Moment hierarchy for a compass–Heisenberg-type model on the kagome lattice with fully connected hexagons, K = (−1, −1, −1), J = 0.1

Spins 1/2 with Pauli matrices σ = (X, Y, Z) sit on the infinite kagome lattice with fully connected hexagons. Its 2D cell has three sites (A1 to A3), and A2(0,1) is A2 shifted by (0,1) cells. Each cell's 15 bonds form three symmetry classes:
class 1, K₁ = −1: x-bonds A1–A2, A1–A2(0,1), A1–A3, A1–A3(−1,1), A2–A3, A2–A3(−1,0) (making a connected net)
class 2, K₂ = −1: y-bonds A1–A2(−1,1), A1–A3(−1,0), A2–A3(0,−1); z-bonds A1–A2(1,0), A1–A3(0,1), A2–A3(−1,1) (second neighbours, making separate nets)
class 3, K₃ = −1: x-bonds A1–A1(1,0), A2–A2(1,−1), A3–A3(0,1) (diameters of the hexagons, making chains)
H = Σ K σᵞᵢσᵞⱼ + J Σ σᵢ·σⱼ counts each bond once, with J = 0.1. Here γ is the bond's own axis. Bound the ground-state energy per site, e.

Bounds and proved ranges are rounded outwards (lower ends down, upper ends up). Gaps and percentages come from the printed numbers.

Let k₁, k₂, k₃ be the means of ⟨σᵞσᵞ⟩ over each class and c₁, c₂, c₃ those of ⟨σ·σ⟩ over each class. Then e = −2k₁ − 2k₂ − k₃ + 0.2 c₁ + 0.2 c₂ + 0.1 c₃. A symmetry that permutes the bonds' axes permutes X, Y and Z with them, by a rotation that includes time reversal if the permutation is odd. One bond is diagonal in Bell states, with levels 0.7, 1.1, −0.9, −0.9. Term by term, e ≥ −5 × 0.9 = −4.5000.

Any state bounds e from above. These repeat a unit along the given cell vectors, perhaps with commuting or disjoint gates on top, so that interval arithmetic can evaluate them on the infinite lattice.
optimized unit | repeated by | e ≤
three unentangled spins | (1,0) (0,1) | −2.5 + 10⁻⁶
three spins with 15 commuting gates exp(−iθSᶻSᶻ), one a bond, in local axes | (1,0) (0,1) | −2.6045
one 15-site cluster | (2,−3) (1,1) | −2.5555
one 15-site cluster joined by three 4-site and one 3-site gate | (2,−3) (1,1) | −2.5853

The matrix ⟨P†Q⟩ over any list of operators is positive semidefinite in every state. A ground state averaged over symmetries keeps its energy, so entries can be equated under translations and 12 point operations, and many vanish or coincide by spin symmetries and time reversal. Optimizing over the remaining entries, or moments, is a semidefinite program, whose dual certificate is verified in interval arithmetic. The list is centred on A1, with 1 included, and reach is the sum of an operator's sites' distances from the centre, in bonds. For example, with A1, A2, A3(−1,0), A2(1,0) as sites 0 to 3, the matrix's real part includes
P \ Q | X₀ | X₁ | X₂ | iZ₀Y₂ | iZ₀Y₃
X₀ | 1 | k₁ | ⟨X₀X₂⟩ | k₂ | ⟨Y₀Y₃⟩
X₁ | k₁ | 1 | k₁ | 0 | 0
X₂ | ⟨X₀X₂⟩ | k₁ | 1 | −⟨Y₀Y₃⟩ | 0
iZ₀Y₂ | k₂ | 0 | −⟨Y₀Y₃⟩ | 1 | ⟨Y₂Y₃⟩
iZ₀Y₃ | ⟨Y₀Y₃⟩ | 0 | 0 | ⟨Y₂Y₃⟩ | 1

rung | operators added (how many) | moments | e ≥ | relative gap to −2.6045 | seconds
1 | X, Y, Z to reach 1 (33); H's own bond strings to reach 1 (30) | 21 | −2.6516 | 1.8% | <0.1
2 | X, Y, Z to reach 4 (465); H's own bond strings to reach 2 (96) | 787 | −2.6506 | 1.8% | 1
3 | other Pauli strings on bonds to reach 2 (192) | 1359 | −2.6195 | 0.58% | 3
4 | X, Y, Z to reach 5 (717); H's own bond strings to reach 4 (474); other Pauli strings on bonds to reach 3 (468) | 5916 | −2.6189 | 0.55% | 79

Starting from rung 3's −2.6195, each group of operators is either dropped or extended by one shell, and the extensions' gains were used to choose rung 4:
operators | e ≥ if dropped | next reach (how many) | moments | e ≥ if extended
X, Y, Z | −2.6481 | 5 (717) | 1502 | −2.6191
H's own bond strings | −2.6195 | 3 (234) | 2539 | −2.6195
other Pauli strings on bonds | −2.6506 | 3 (468) | 2901 | −2.6191
Dropping other Pauli strings on bonds costs most, 0.0311 or 207% of that rung's gap.

Rung 4 raises the −4.5000 found by hand to −2.6189, with a separate certificate that isn't printed. So −2.6189 ≤ e ≤ −2.6045, which is 0.1045 to 0.1189 below the unentangled state's −2.5. Minimizing and maximizing a mean under rung 3 and e ≤ −2.6045 bounds it too.
symmetry-averaged mean | rung 4, uncertified | best trial state | proved range
k₁ | 0.949 | 0.957 | 0.905 to 0.979
k₂ | 0.126 | 0.108 | 0.080 to 0.175
k₃ | 0.947 | 0.957 | not run
c₁ | 0.947 | 0.957 | not run
c₂ | 0.971 | 0.978 | not run
c₃ | 0.945 | 0.957 | 0.886 to 0.982

At other values of J, rung 3 and a state with commuting gates, its repeating unit and angles chosen afresh for each row, give these bounds, beside some of the rung's uncertified means:
J | e ≥ | e ≤ | relative gap | c₁ | c₂ | c₃
−0.5 | −5.5595 | −5.5523 | 0.13% | 0.99 | 0.99 | 0.99
−0.3 | −4.5709 | −4.5628 | 0.18% | 0.98 | 0.99 | 0.98
−0.1 | −3.5883 | −3.5785 | 0.27% | 0.97 | 0.99 | 0.97
0.3 | −1.6952 | −1.6556 | 2.4% | 0.84 | 0.91 | 0.83
0.5 | −1.4519 | −1.3243 | 9.6% | −0.44 | 0.44 | −0.77
0.9 | −1.9697 | −1.7183 | 15% | −0.57 | 0.29 | −1.12